13 spin-½ electrons on Haldane's sphere at 2l = 11 with V₀ and V₁ repulsion, total spin 1/2

N = 13 spin-½ electrons share the 12 orbitals of one Landau level on a sphere, a finite shell with l = 11/2. That is one flux quantum below the value 2l = N − 1 of the ferromagnetic ν = 1 state. With n_m the number of pairs of angular momentum 2l − m (spin triplets for odd m, singlets otherwise), and Haldane's pseudopotentials V_m as coefficients,
H = n₀ + 0.1 n₁.
Bound the lowest energy E with total spin S = 1/2.

Bounds are rounded outwards (lower ones down, upper ones up), and the certificate's constant down. Gaps come from the printed numbers.

The 12 numbers n_m ≥ 0 sum to 78, of which S(S + 1)/2 + 3N(N − 2)/8 = 54 are triplets. Spread evenly over the pair states they give 8.795, the mean energy of all 339,768 states with S = S_z = 1/2. The best S = 1/2 vector in 32,583 occupation states (4 s) gives E ≤ 4.033. Gaps to the upper bound are given as shares of the 4.762 gained below that mean.

Minimizing ⟨H⟩ over mean n_m, under conditions that every state obeys, bounds E from below. The rank-k density multipole has the square G_k = 13 + 2 Σ R_k(m) n_m ≥ 0, where the 6j symbol in R_k(m) = 12(−1)^m{11/2 11/2 11−m; 11/2 11/2 k} makes it a polynomial in x = (11 − m)(12 − m)/71.5 − 1: R₁ = x, R₂ = (429 x² + 6 x − 143)/280. The spin density gives G′_k = 39 + 2 (Σ_triplet − 3 Σ_singlet) R_k n_m ≥ 0. The eleven holes form h_m = n_m − (1/12) w_m ≥ 0 pairs in a channel of w_m states, so n₀ ≥ 23/12, n₁ ≥ 21/4, n₂ ≥ 19/12 and so on.
The G_k with k ≤ 1 leave the bound at the trivial 0.
With G₁ and G₂ alone, the minimum 0.885 has n₁ ≈ 8.86, n₂ = 24, n₃ ≈ 27.47 and n₁₁ ≈ 17.67, where R₂ ≈ −0.055, −0.403, −0.510, 1.000 and G₁ = G₂ = 0.
With G₁, …, G₃ alone, the minimum 1.988 has n₁ ≈ 19.89, n₂ ≈ 21.18, n₅ ≈ 11.43, n₆ ≈ 2.82 and n₇ ≈ 22.68, where R₃ ≈ −0.429, −0.393, 0.455, 0.408, 0.176 and G₁ = G₂ = G₃ = 0.
With G₁, …, G₄ alone, the minimum 2.546 has n₁ ≈ 25.47, n₂ ≈ 8.15, n₄ ≈ 5.94, n₅ ≈ 28.53, n₆ ≈ 0.959 and n₁₀ ≈ 8.95, where R₄ ≈ −0.478, 0.055, 0.276, −0.087, −0.390, 0.720 and G₁ = G₂ = G₃ = G₄ = 0.
With G₁, …, G₅ alone, the minimum 3.220 has n₀ ≈ 0.685, n₁ ≈ 25.35, n₃ ≈ 10.73, n₄ ≈ 20.44, n₇ ≈ 12.42, n₈ ≈ 2.88 and n₉ ≈ 5.49, where R₅ ≈ 0.075, −0.333, 0.168, −0.293, 0.390, 0.408, 0.007 and G₁ = G₂ = G₃ = G₄ = G₅ = 0.
Each row gives the bound, and the multipole that its minimum violates most (relative to its constant term), both from unrounded n_m.
conditions | E ≥ | gap | worst multipole | time
G_k, k ≤ 1 | 0.000 | 85% | G₂ = −61 | <1 ms
G_k, k ≤ 2 | 0.885 | 66% | G₃ = −51 | <1 ms
G_k, k ≤ 3 | 1.988 | 43% | G₄ = −27 | 1 ms
G_k, k ≤ 4 | 2.546 | 31% | G₅ = −31 | 1 ms
G_k, k ≤ 5 | 3.220 | 17% | G₆ = −19 | 2 ms
G_k, k ≤ 6 | 3.382 | 14% | G₇ = −15 | 3 ms
G_k, k ≤ 8 | 3.398 | 13% | G′₄ = −17 | 4 ms
G_k, k ≤ 10 | 3.398 | 13% | G′₄ = −17 | 4 ms
G_k, k ≤ 11 | 3.399 | 13% | G′₄ = −18 | 4 ms
all G_k, G′_k | 3.401 | 13% | all ≥ 0 | 9 ms
+ holes | 3.730 | 6.4% | all ≥ 0 | 10 ms

A rounded certificate for the full linear program subtracts
0.0878 G₁ + 0.0855 G₂ + 0.0512 G₃ + 0.0159 G₄ + 0.0009 G₉ + 0.0028 G₁₀ + 0.0007 G′₄ + 0.0035 G′₅ + 0.6374 h₀ + 0.0139 h₈ + 0.0069 (triplets − 54)
from H, leaving the constant −1.73471 and pair energies ≥ 0.06973. So E ≥ 78·0.06973 − 1.73471 ≥ 3.704. The best trial state's excess of 0.329 over that sits, by unrounded values, in G′₅ (23%), G₃ (16%), h₈ (15%), G₂ (13%), G₁₀ (9%) and G₄ (8%), with the other 16% in smaller terms. The unrounded certificate, which isn't printed, proves the stronger 3.730.

For cubic O, O†O + OO† has no three-body part, so it constrains the n_m too. Its positivity for O = a†a†a† (T1: 28 blocks up to 4×4, 50 ms) gives 4.016 (gap 0.36%). Adding O = a†a†a (T2: 33 blocks up to 12×12, 0.1 s) leaves the bound as it is. In all, 4.016 ≤ E ≤ 4.033, with the lower bound from the run with T1, whose own certificate isn't printed.

The mean n_m for m ≤ 9 at each optimum, and the structure factor from all the unrounded n_m (uncertified):
m | x | spread evenly | linear program | + T1, T2 | best trial
0 | 0.85 | 7.08 | 1.92 | 1.92 | 1.92
1 | 0.54 | 17.18 | 18.14 | 21.00 | 21.14
2 | 0.26 | 5.85 | 14.18 | 4.99 | 4.64
3 | 0.01 | 13.91 | 5.77 | 14.32 | 14.55
4 | −0.22 | 4.62 | 2.84 | 5.77 | 5.79
5 | −0.41 | 10.64 | 18.41 | 9.48 | 9.44
6 | −0.58 | 3.38 | 1.61 | 5.47 | 5.55
7 | −0.72 | 7.36 | 8.31 | 5.76 | 5.60
8 | −0.83 | 2.15 | 0.58 | 4.01 | 4.16
9 | −0.92 | 4.09 | 2.11 | 2.87 | 2.76
G_k/13 for k = 1, …, 11, linear program: 0, 0, 0, 0, 0.09, 1.97, 1.23, 0.81, 0, 0, 0.73.
+ T1, T2: 0.001, 0.04, 0.07, 0.13, 0.23, 0.32, 0.41, 0.53, 0.65, 0.81, 0.98.
Best trial: 0.002, 0.04, 0.08, 0.13, 0.20, 0.29, 0.39, 0.51, 0.65, 0.82, 1.02.

The same conditions, spin by spin:
S | E ≥ | E ≤
1/2 | 4.016 | 4.033
3/2 | 4.016 | 4.039
5/2 | 4.016 | 4.050
7/2 | 4.016 | 4.071
9/2 | 4.016 | 4.110
11/2 | 4.089 | 4.192
The ground state must have S ≤ 9/2. A Zeeman term −B S_z forces S = 11/2 when B > 0.176, and can't when 0 ≤ B < 0.013.